Free energy of the Ising antiferromagnet in a field on the medial martini lattice with two types of bond

The infinite medial martini lattice has sites A to F in each cell (x,y). With a bare letter meaning cell 0, the bonds of type 1 are the translates of A–B, A–C, B–C, B–D, B–E, C–D, C–F, D–E and D–F; those of type 2 are the translates of A–E(1,−1), A–F(0,−1) and E–F(−1,0). Each site has a spin + or −, and δᵢⱼ is 1 for equal spins and 0 otherwise, while uᵢ is 1 for + and 0 for −. The Boltzmann weight has a factor (2/5)^δᵢⱼ for each bond of type 1, (2/3)^δᵢⱼ for each bond of type 2 and 4^uᵢ for each site. Up to a shift of the energy's zero, that is H = −ΣJσᵢσⱼ − hΣσᵢ with βJ₁ = −0.458, βJ₂ = −0.203 and βh = 0.693. Z sums these weights on a box of N sites with free boundaries. Bound p = lim (ln Z)/N, which is −βf per site.

Bounds are rounded outwards (lower ones down, upper ones up). Gaps and percentages come from the printed numbers.

Give the states +, − independent probabilities (2/3, 1/3) on A, E and F; (3/5, 2/5) on B, C and D. By Gibbs–Bogoliubov, p is at least any state's entropy plus its mean log weight, here 0.65476 + (119/150) ln(2/5) + (5/18) ln(2/3) + (19/30) ln 4, so p ≥ 0.6931.

Order the sites by y, then x, then letter, and write the weight as a product of one factor W per site, which depends on that site and on a few earlier ones, its shield. Summing over the last site turns its W into a number R(shield), and so on backwards, so each site multiplies Z by between min R and max R. Moving a positive factor from some sites in one W to their translates in another leaves p unchanged, and can make R more even. Each site is numbered 0, and its shield 1, 2, … is the first k of its list, but always includes those before the semicolon, with which it interacts.
A: E(1,−1), F(0,−1); F(−1,0), E(2,−1), F(1,−1), E(3,−1), F(2,−1), E(−1,0), F(−2,0)
B: A; F(−1,0), E(2,−1), F(1,−1), E(−1,0), F(−2,0), E(3,−1), F(2,−1), E(−2,0)
C: B, A; F(−1,0), E(2,−1), F(1,−1), E(3,−1), F(2,−1), E(−1,0), F(−2,0)
D: C, B; F(−1,0), E(2,−1), F(1,−1), E(3,−1), F(2,−1), E(−1,0), F(−2,0)
E: D, B, F(−1,0); E(−1,0), F(−2,0), C, E(−2,0), F(−3,0), E(2,−1)
F: D, C; E(2,−1), F(1,−1), E(3,−1), F(2,−1), E, F(−1,0), E(4,−1)

With nothing moved, only the sites that interact with site 0 matter.
A: W = (2/3)^(δ₀₁ + δ₀₂) · 4^u₀, so R(++) = 16/9 + 1 = 25/9, R(+−) = R(−+) = 8/3 + 2/3 = 10/3, R(−−) = 4 + 4/9 = 40/9.
B: W = (2/5)^δ₀₁ · 4^u₀, so R(+) = 8/5 + 1 = 13/5, R(−) = 4 + 2/5 = 22/5.
C: W = (2/5)^(δ₀₁ + δ₀₂) · 4^u₀, so R(++) = 16/25 + 1 = 41/25, R(+−) = R(−+) = 8/5 + 2/5 = 2, R(−−) = 4 + 4/25 = 104/25.
D: W = (2/5)^(δ₀₁ + δ₀₂) · 4^u₀, so R(++) = 16/25 + 1 = 41/25, R(+−) = R(−+) = 8/5 + 2/5 = 2, R(−−) = 4 + 4/25 = 104/25.
E: W = (2/5)^(δ₀₁ + δ₀₂) · (2/3)^δ₀₃ · 4^u₀, so R(+++) = 32/75 + 1 = 107/75, R(++−) = 16/25 + 2/3 = 98/75, R(+−+) = R(−++) = 16/15 + 2/5 = 22/15, R(+−−) = R(−+−) = 8/5 + 4/15 = 28/15, R(−−+) = 8/3 + 4/25 = 212/75, R(−−−) = 4 + 8/75 = 308/75.
F: W = (2/5)^(δ₀₁ + δ₀₂) · 4^u₀, so R(++) = 16/25 + 1 = 41/25, R(+−) = R(−+) = 8/5 + 2/5 = 2, R(−−) = 4 + 4/25 = 104/25.
Hence 25/9 × 13/5 × 41/25 × 41/25 × 98/75 × 41/25 ≤ e^(6p) ≤ 40/9 × 22/5 × 104/25 × 104/25 × 308/75 × 104/25, and 0.621 ≤ p ≤ 1.444.

At k = 1, move factors from 1,2 of C to 0,1 of B; 1,2 of E to 0,2 of D; 1,2 of F to 0,1 of D; 1 of B to 0 of A; 2 of C to 0 of A; 1 of C to 0 of B; 2 of E to 0 of B; 1 of E to 0 of D; 2 of F to 0 of C and 1 of F to 0 of D.
A: W = (2/3)^(δ₀₁ + δ₀₂) · 4^u₀ · (4/5)^u₀ · (5/7)^u₀, so R(++) = 64/63 + 1 = 127/63, R(+−) = R(−+) = 32/21 + 2/3 = 46/21, R(−−) = 16/7 + 4/9 = 172/63.
B: W = (2/5)^δ₀₁ · 4^u₀ · (7/5)^(−2u₀ + δ₀₁) · (5/4)^u₁, so R(+) = 1.429 + 1.250 = 2.679, R(−) = 2.041 + 0.560 = 2.601.
C: W = (2/5)^(δ₀₁ + δ₀₂) · 4^u₀ · (5/7)^(−u₁ − u₂ + δ₁₂) · (5/8)^u₀, so R(++) = R(+−) = R(−+) = 14/25 + 7/5 = 49/25, R(−−) = 25/14 + 4/35 = 19/10.
D: W = (2/5)^(δ₀₁ + δ₀₂) · 4^u₀ · (7/5)^δ₀₂ · (4/3)^δ₀₁ · (5/8)^(2u₀), so R(++) = 0.467 + 1 = 1.467, R(+−) = 0.833 + 0.560 = 1.393, R(−+) = 0.875 + 0.533 = 1.408, R(−−) = 1.5625 + 0.2987 ≈ 1.861.
E: W = (2/5)^(δ₀₁ + δ₀₂) · (2/3)^δ₀₃ · 4^u₀ · (5/7)^(−u₂ + δ₁₂) · (8/5)^u₁, so R(+++) = 856/375, R(++−) = 784/375, R(+−+) = 176/75, R(+−−) = 64/25 + 32/75 = 224/75, R(−++) = 154/75, R(−+−) = 196/75, R(−−+) = 40/21 + 4/35 = 212/105, R(−−−) = 44/15.
F: W = (2/5)^(δ₀₁ + δ₀₂) · 4^u₀ · (3/4)^δ₁₂ · (8/5)^(u₁ + u₂), so R(++) = 768/625 + 48/25 = 1968/625, R(+−) = R(−+) = 64/25 + 16/25 = 16/5, R(−−) = 3 + 3/25 = 78/25.
Hence, rounding outwards, 127/63 × 2.600 × 19/10 × 1.393 × 212/105 × 78/25 ≤ e^(6p) ≤ 172/63 × 2.679 × 49/25 × 1.862 × 224/75 × 16/5, and 0.745 ≤ p ≤ 0.924.

Next, arbitrary moved factors are optimized for each side separately, the lower one by a local search. The upper bound is then the Markov entropy decomposition, which replaces the entropy per site by that of a site given its shield. Gaps are relative to Δ = p − 0.5977, the gain over uniformly random states, which is 0.200 at the midpoint of the best bounds.
k | shield states | p ≥ | p ≤ | gap/Δ | time
1 | 26 | 0.787 | 0.804 | 8.5% | 0.2 s
2 | 28 | 0.789 | 0.804 | 7.5% | 0.2 s
3 | 48 | 0.79739 | 0.79768 | 0.15% | 0.2 s
4 | 96 | 0.79748 | 0.79760 | 0.060% | 0.3 s
5 | 192 | 0.7975308 | 0.7975343 | 0.0018% | 0.3 s
6 | 384 | 0.7975311 | 0.7975340 | 0.0015% | 0.5 s
7 | 768 | 0.7975312 | 0.7975336 | 0.0012% | 1 s
8 | 1,536 | 0.79753214 | 0.79753285 | 0.00036% | 5 s
9 | 3,072 | 0.797532516 | 0.797532545 | 1.5×10⁻⁵% | 26 s

The Bethe approximation, 0.8331, lies 18% of Δ above the best upper bound. At k = 6, the upper bound is 1.444 with nothing moved, 0.9482 with one-site factors, 0.79924 with pairs, 0.7975352 with triples, 0.7975341 with four-site factors and 0.7975340 with all.

The local distribution that attains the k = 9 upper bound has, uncertified, ⟨δᵢⱼ⟩ = 0.401 on type 1, ⟨δᵢⱼ⟩ = 0.477 on type 2 and ⟨uᵢ⟩ = 0.619, against 0.529, 0.556 and 0.633 in the product state. With the weight 4^(uᵢ) changed to w^(uᵢ), w = 2000/501 gives p ≤ 0.796296429 and w = 501/125 gives p ≤ 0.798768994. As p is convex in ln w, with slope ⟨uᵢ⟩, chords to p ≥ 0.797532516 prove 0.61866 ≤ ⟨uᵢ⟩ ≤ 0.61886, averaged over sites.